Charge transfer with three strictly correlated electrons on 6 sites of a triangular lattice

A finite lattice model has three electrons, at most two per site. Along two unit vectors at 60°, the sites are A (1,0), B (2,0), C (0,1), D (1,1), E (2,1), F (0,2):

   A B
  C D E
   F

The gate-screened pair energy 100(1/r − 1/√(r² + 9)) is rounded to w = 68, 29, 22 at squared distances r² = 1, 3, 4. A pair on one site has w = 100. For 0 ≤ x ≤ 1 the mean occupations are ρ = A x, B 1.3, C 0.1, D 0.2, E 0.1, F 1.3 − x. A plan is a mixture of configurations (lists of occupied sites) with these means, and V(x) is the least mean repulsion of any plan.

The pair energies are
    A   B   C   D   E   F
A 100  68  68  68  29  29
B     100  29  68  68  22
C         100  68  22  68
D             100  68  68
E                 100  29
F                     100

Lower bounds. For a potential u on the sites, let c be the least of repulsion minus summed u over the 50 configurations. Averaging over a plan gives V(x) ≥ c + Σ u_i ρ_i(x), a line of slope u_A − u_F. Each u below is optimal at the stated x, and a configuration that attains c is in brackets.
1. At x = 0, u = (0, 32, 7, 46, 7, 32) has c = 87 − 39 = 48 (AEF) and Σuρ = 93.8 − 32x, so V ≥ 141.8 − 32x.
2. At x = 1, u = (110, 117, 32, 85, 46, 0) has c = 158 − 266 = −108 (AAE) and Σuρ = 176.9 + 110x, so V ≥ 68.9 + 110x.
3. Lines 1 and 2 cross at x ≈ 0.51, where u = (53, 78, 14, 85, 39, 0) has c = 204 − 216 = −12 (ABD) and Σuρ = 123.7 + 53x, so V ≥ 111.7 + 53x.
4. Lines 1 and 3 cross at x ≈ 0.35, where u = (7, 32, 7, 46, 0, 0) has c = 119 − 39 = 80 (ABF) and Σuρ = 51.5 + 7x, so V ≥ 131.5 + 7x.
5. Lines 2 and 3 cross at x ≈ 0.75, where u = (92, 117, 14, 85, 46, 0) has c = 236 − 326 = −90 (ABB) and Σuρ = 175.1 + 92x, so V ≥ 85.1 + 92x.
6. Lines 1 and 4 cross at x ≈ 0.26, where u = (7, 32, 7, 46, 0, 32) has c = 119 − 71 = 48 (ABF) and Σuρ = 93.1 − 25x, so V ≥ 141.1 − 25x.
7. Lines 3 and 4 cross at x ≈ 0.43, where u = (39, 64, 7, 78, 32, 0) has c = 119 − 103 = 16 (ABF) and Σuρ = 102.7 + 39x, so V ≥ 118.7 + 39x.
8. Lines 3 and 5 cross at x ≈ 0.68, where u = (60, 85, 14, 85, 46, 0) has c = 204 − 230 = −26 (ABD) and Σuρ = 133.5 + 60x, so V ≥ 107.5 + 60x.

Upper bounds. At both ends, and wherever the highest line changes, a plan attains it:
x = 0: 0.3 BBF + 0.3 BFF + 0.2 BDF + 0.1 BCF + 0.1 BEF costs 0.3·144 + 0.3·144 + 0.2·158 + 0.1·119 + 0.1·119 = 141.8.
Lines 1 and 6, x = 0.7/7 = 0.1: 0.4 BBF + 0.2 BDF + 0.2 BFF + 0.1 AEF + 0.1 BCF costs 0.4·144 + 0.2·158 + 0.2·144 + 0.1·87 + 0.1·119 = 138.6.
Lines 6 and 4, x = 9.6/32 = 0.3: 0.4 BBF + 0.2 ABF + 0.2 BDF + 0.1 AEF + 0.1 BCF costs 0.4·144 + 0.2·119 + 0.2·158 + 0.1·87 + 0.1·119 = 133.6.
Lines 4 and 7, x = 12.8/32 = 0.4: 0.4 ABF + 0.3 BBF + 0.2 BDF + 0.1 BCE costs 0.4·119 + 0.3·144 + 0.2·158 + 0.1·119 = 134.3.
Lines 7 and 3, x = 7/14 = 0.5: 0.5 ABF + 0.3 BBF + 0.1 BCE + 0.1 BDD costs 0.5·119 + 0.3·144 + 0.1·119 + 0.1·236 = 138.2.
Lines 3 and 8, x = 4.2/7 = 0.6: 0.4 ABF + 0.3 BBF + 0.2 ABD + 0.1 BCE costs 0.4·119 + 0.3·144 + 0.2·204 + 0.1·119 = 143.5.
Lines 8 and 5, x = 22.4/32 = 0.7: 0.4 ABF + 0.2 ABD + 0.2 BBF + 0.1 ABE + 0.1 BBC costs 0.4·119 + 0.2·204 + 0.2·144 + 0.1·165 + 0.1·158 = 149.5.
Lines 5 and 2, x = 16.2/18 = 0.9: 0.4 ABF + 0.2 ABB + 0.2 ABD + 0.1 ABE + 0.1 BBC costs 0.4·119 + 0.2·236 + 0.2·204 + 0.1·165 + 0.1·158 = 167.9.
x = 1: 0.3 ABB + 0.3 ABF + 0.2 ABD + 0.1 AAE + 0.1 BBC costs 0.3·236 + 0.3·119 + 0.2·204 + 0.1·158 + 0.1·158 = 178.9.
Mixing neighbouring plans attains it in between, so V is exact throughout. Its greatest sag below its end-to-end chord is 22.34, and relative to that the largest gap was 61% with 2 lines, 16% with 3, 12% with 4, 5.1% with 5, 4.4% with 6 and 2.6% with 7.

At a kink two potentials are optimal, so their difference stops a combination of counts n from fluctuating:
x | slope | in every optimal plan
0.1 | −32 → −25 | n(A) − n(E) = 0
0.3 | −25 → 7 | n(F) = 1
0.4 | 7 → 39 | n(CF) = 1
0.5 | 39 → 53 | n(AB) − n(F) = 1
0.6 | 53 → 60 | n(ABE) = 2
0.7 | 60 → 92 | n(AB) = 2
0.9 | 92 → 110 | n(AC) = 1
For any bias b between −25 and 7, V(x) − bx is least at x = 0.3.